The least central charge that holds a charge −1/16 of mass 64 beside an electron, in an S state

In continuous space, with ħ = 1, take particle 1 of mass 1 and charge −1, particle 2 of mass 64 and charge −1/16, and a fixed centre of charge Z:
H = p₁²/2 + p₂²/128 − Z/r₁ − 0.0625Z/r₂ + 0.0625/r₁₂,
with r₁ and r₂ measured from the centre. The sector with L = 0 and even parity has a level below the 1s energy of particle 1 and the centre exactly when Z exceeds a critical value Z*. Enclose Z*.

Bounds are rounded outwards (lower ones down, upper ones up), with the final value of Z rounded down. Gaps come from the printed numbers, as does the percentage, which is rounded down.

Scaling. In the Bohr units of particle 1 and the centre, with λ = 1/Z, binding means that M(λ) = p₁²/2 + 0.015625p₂²/2 − 1/r₁ − 0.0625/r₂ + 0.0625λ/r₁₂ + ½ has a negative level. M rises with λ, so one trial function bounds λ* = 1/Z* from below. An upper bound needs a proof that M ≥ 0.

Counting levels. With Π the projector on particle 1's 1s state, Cauchy–Schwarz gives 1/r₁₂ ≥ Π/d(r₂), where d(r) = r + 1/r − (1/r + ½)exp(−2r) is the mean of r₁₂ in that state. Outside Π, M is then at least ½ − ⅛ − 0.125 = 0.25. So M has no more negative levels than p²/128 + v in the s wave, with v = (1/16)(λ/d − 1/r). At λ = 1.125, v is −0.081, −0.023, −0.0029, 9.2e-4, 8.4e-4 and 4.7e-4 at r = 0.5, 1, 2, 4, 8 and 16. By Sturm's theorem, the nodes of the zero-energy solution in a step potential below v bound the number of levels:
λ | nodes at r | levels, at most
1 | 0.52, 3.0 | 2
1.12 | 0.52, 6.6 | 2
1.125 | 0.52 | 1
1.145 | 0.53 | 1
3.13 | none | 0
The projection alone thus gives λ* ≤ 3.13.

Temple's bound for a coupling. M = M(1.125) has at most one negative direction, so any ψ with ⟨M⟩ < 0 gives M ≥ −|Mψ⟩⟨Mψ|/|⟨M⟩|. Cauchy–Schwarz bounds |Mψ⟩⟨Mψ| by K × 0.0625/r₁₂, with K = ⟨Mψ|16r₁₂|Mψ⟩. Hence λ* ≤ 1.125 + K/|⟨M⟩|, while any ψ gives λ* ≥ 1.125 − ⟨M⟩/⟨0.0625/r₁₂⟩. The two sides are optimized separately and evaluated in interval arithmetic, among
ψ = P(Ω) exp(−r₁ − 2.7r₂) + P(Ω − 1) exp(−2r₁ − 12r₂),
where each P(n) is any polynomial of degree n in r₁, r₂, r₁₂ (absent for n < 0).
Ω | terms | λ* ≥ | λ* ≤ | gap/(λ* − 1) | seconds
0 | 1 | 2.0 | 5.2 | 2.4 | 0.01
1 | 5 | 2.25 | 3.05 | 0.61 | 0.01
2 | 14 | 2.303 | 2.376 | 0.056 | 0.02
3 | 30 | 2.3069 | 2.3135 | 0.0050 | 0.07
4 | 55 | 2.30718 | 2.30797 | 6.0e-4 | 0.2
5 | 91 | 2.30719 | 2.30736 | 1.3e-4 | 0.7
6 | 140 | 2.307198 | 2.307254 | 4.3e-5 | 2
7 | 204 | 2.307198 | 2.307219 | 1.6e-5 | 4
8 | 285 | 2.3071988 | 2.3072063 | 5.7e-6 | 8
9 | 385 | 2.3071988 | 2.3072021 | 2.5e-6 | 20
At Ω = 3, for example, the upper bound's function has ⟨M⟩ ≈ −0.059566 and K ≈ 0.070790. Gaps are divided by λ* − 1 ≈ 1.31. The best bounds give 0.43342540 ≤ Z* ≤ 0.43342603.

What mattered at Ω = 7:
restriction | terms | λ* ≥ | λ* ≤ | gap/(λ* − 1)
no r₁₂ in P | 64 | 2.29 | 2.62 | 0.25
only even powers of r₁₂ | 120 | 2.306 | 2.370 | 0.049
P linear in r₁₂ | 113 | 2.3071 | 2.3101 | 0.0023
without exp(−2r₁ − 12r₂) | 120 | 2.30719 | 2.30732 | 9.9e-5

What follows. Binding survives a net Coulomb repulsion at long range, down to a central charge at least 56.65% below 1. In the last four rungs the best trial function at its threshold has ⟨r₁₂⟩ = 1.79, 1.79, 1.79 and 1.79 (uncertified), and in the last ⟨1/r₁₂⟩ = 0.806. For Z between Z* and 0.888 the sector has exactly one bound level.